A moment hierarchy for spins 1/2 on a polyhedron of 24 triangles and 6 quadrilaterals

All 20 sites have spin s = 1/2. H = Σ J Sᵢ·Sⱼ over 48 bonds:
J = 1 on the path 1–2–…–20, 1–3, 1–5, 1–14, 2–10, 2–12, 2–13, 3–8, 3–10, 4–6, 4–8, 5–14, 5–15, 6–15, 6–20, 7–9, 7–20, 8–10, 9–11, 9–19, 10–12, 11–17, 11–19, 12–17, 13–16, 14–16, 15–18, 15–20, 16–18, 18–20
It has 1,048,576 states and 24 site symmetries. Enclose its ground-state energy E₀.

Bounds are rounded outwards (lower ones down, upper ones up). Gaps and percentages come from the printed bounds.

Luttinger–Tisza. As a matrix, J + diag(μ) ⪰ 0 for μ = 3 on {1,4,7,13,17,19}, 2 on {2,3,5,6,8,9,11,12,14,16,18,20} and 4.5 on {10,15}. Then H + ½Σ μSᵢ² is a sum of squares, and E₀ ≥ −½Σ μ s(s+1) = −½(6×3×0.75 + 12×2×0.75 + 2×4.5×0.75) ≥ −19.125. With s² instead, unentangled states have ⟨H⟩ ≥ −6.375.

Or split H into solvable pieces and their symmetry images, and add up the minima. S(A) sums the spins on the sites A:
  S₁₀·S(2,3,8,9,11,12) ≥ −(1/2)×(3 + 1) = −2; likewise S₁₅·S(5,6,14,16,18,20)
  0.5 S(1,2,3)² ≥ 0.5×(1/2)×(3/2) = 0.375 [12 images]
Subtract the squares' s(s+1) terms, 18×0.75 = 13.5. So E₀ ≥ −2×2 + 12×0.375 − 13.5 = −13. Luttinger–Tisza's optimum would make S₁₀·S(2,3,8,9,11,12) ≈ −3.4, below its minimum.

From above, couple spins of sizes a and b to c (a ⊗ b → c), step by step. In a coupled state Sᵢ acts as gᵢS(A) (projection theorem), with g = 1 at first. Joining A to B adds the energy K times the product S(A)·S(B), where K = Σ J gᵢgⱼ over the bonds between them:
  Align S(1,13) to 1: g = 1/2.
  Align S(2,14) to 1: g = 1/2.
  Align S(4,15) to 1: g = 1/2.
  Align S(5,6) to 1: g = 1/2, inner bonds 1×0.25 = 0.25.
  Align S(7,19) to 1: g = 1/2.
  Align S(10,17) to 1: g = 1/2.
  Align S(11,12) to 1: g = 1/2, inner bonds 1×0.25 = 0.25.
  S₁₆ with S₁₈, 1/2 ⊗ 1/2 → 0: product (0 − 0.75 − 0.75)/2 = −0.75, K = 1, energy −0.75.
  S(1,13) with S(2,14), 1 ⊗ 1 → 0: product (0 − 2 − 2)/2 = −2, K = 4×1×(1/2)×(1/2) = 1, energy −2.
  S(7,19) with S₂₀, 1 ⊗ 1/2 → 1/2: product (0.75 − 2 − 0.75)/2 = −1, K = 2×1×(1/2) = 1, energy −1; g scales by (2 − 1)/0.75 = 4/3 and −1/3.
  S(7,19,20) with S₉, 1/2 ⊗ 1/2 → 0: product (0 − 0.75 − 0.75)/2 = −0.75, K = 2×1×(2/3) = 4/3, energy −1.
  S₃ with S₈, 1/2 ⊗ 1/2 → 0: product (0 − 0.75 − 0.75)/2 = −0.75, K = 1, energy −0.75.
  S(4,15) with S(5,6), 1 ⊗ 1 → 0: product (0 − 2 − 2)/2 = −2, K = 4×1×(1/2)×(1/2) = 1, energy −2.
  S(10,17) with S(11,12), 1 ⊗ 1 → 0: product (0 − 2 − 2)/2 = −2, K = 4×1×(1/2)×(1/2) = 1, energy −2.
So E₀ ≤ 2×0.25 − 2×0.75 − 3×2 − 2×1 = −9, with S = 0.

Matrix-product states of spin 0 keeping 10, 30, 100 and 252 multiplets (4 s) certify E₀ ≤ −9.953, −10.114, −10.192 and −10.193. From below, minimize ⟨H⟩ over moments that obey ⟨O†O⟩ ≥ 0 for O in a growing span of operators, and two commutator conditions that any ground state meets. Quadratics are Sᵢ·Sⱼ, Sᵢ×Sⱼ and the symmetric traceless tensors SᵢᵃSⱼᵇ. Gaps are relative to the best trial energy, −10.193:
  the identity and the 20 spins, which is Luttinger–Tisza with the best μ (17 moments, <0.1 s): E₀ ≥ −19.125, gap 88%
  + quadratics on the 48 bonds (167 moments, 0.2 s): E₀ ≥ −11.577, gap 14%
  + quadratics on 126 pairs within distance 2 (642 moments, 1 s): E₀ ≥ −11.185, gap 9.7%
  + quadratics on all 190 pairs (717 moments, 2 s): E₀ ≥ −11.004, gap 8.0%
  + ⟨[H, Sᵢ·Sⱼ×Sₖ]⟩ = 0 (717 moments, 3 s): E₀ ≥ −10.987, gap 7.8%
  + ⟨[O†, [H, O]]⟩ ≥ 0 (717 moments, 11 s): E₀ ≥ −10.882, gap 6.8%
  + Sᵢ(Sⱼ·Sₖ) and Sᵢ·Sⱼ×Sₖ on connected sites (4399 moments, 63 s): E₀ ≥ −10.478, gap 2.8%
So −0.5239 ≤ E₀/20 ≤ −0.5096. Entanglement gains at least −6.375 + 10.193 = 3.818, and the enclosure's width, 0.285, is 7.5% of that.

The quadratics gain 8.121 in reaching −11.004. That bound falls to −11.249 (3% of the gain lost) without Sᵢ·Sⱼ, falls to −11.178 (2% of the gain lost) without Sᵢ×Sⱼ and falls to −11.052 (under 1% of the gain lost) without the tensors.

Uncertified mean ⟨Sᵢ·Sⱼ⟩ in the last relaxation (trial state in brackets), for 111 of the 190 pairs:
  distance 1: −0.275 (−0.268) on 24 pairs like 1–2, −0.099 (−0.092) on 12 pairs like 2–3, −0.224 (−0.223) on 12 pairs like 2–10
  distance 2: 0.135 (0.163) on 6 pairs like 1–4, −0.042 (−0.072) on 24 pairs like 1–6, 0.151 (0.155) on 12 pairs like 1–10, 0.099 (0.152) on 12 pairs like 2–5
  distance 3: 0.074 (0.089) on 6 pairs like 1–7
  distance 4: 0.098 (0.090) on 3 pairs like 1–19
The pieces' gap of 28% arises as the trial state's unrounded correlations give S₁₀·S(2,3,8,9,11,12) ≈ −1.34 against −2 and 0.5 S(1,2,3)² ≈ 0.50 against 0.375.

With ⟨H⟩ at most the trial energy, quadratics and commutators certify that in any ground state ⟨Sᵢ·Sⱼ⟩, averaged over the 12 pairs like 2–3, is in [−0.276, 0.143], which leaves its sign open. Likewise S(S+1) ≤ 5.4, so the total spin is at most 1.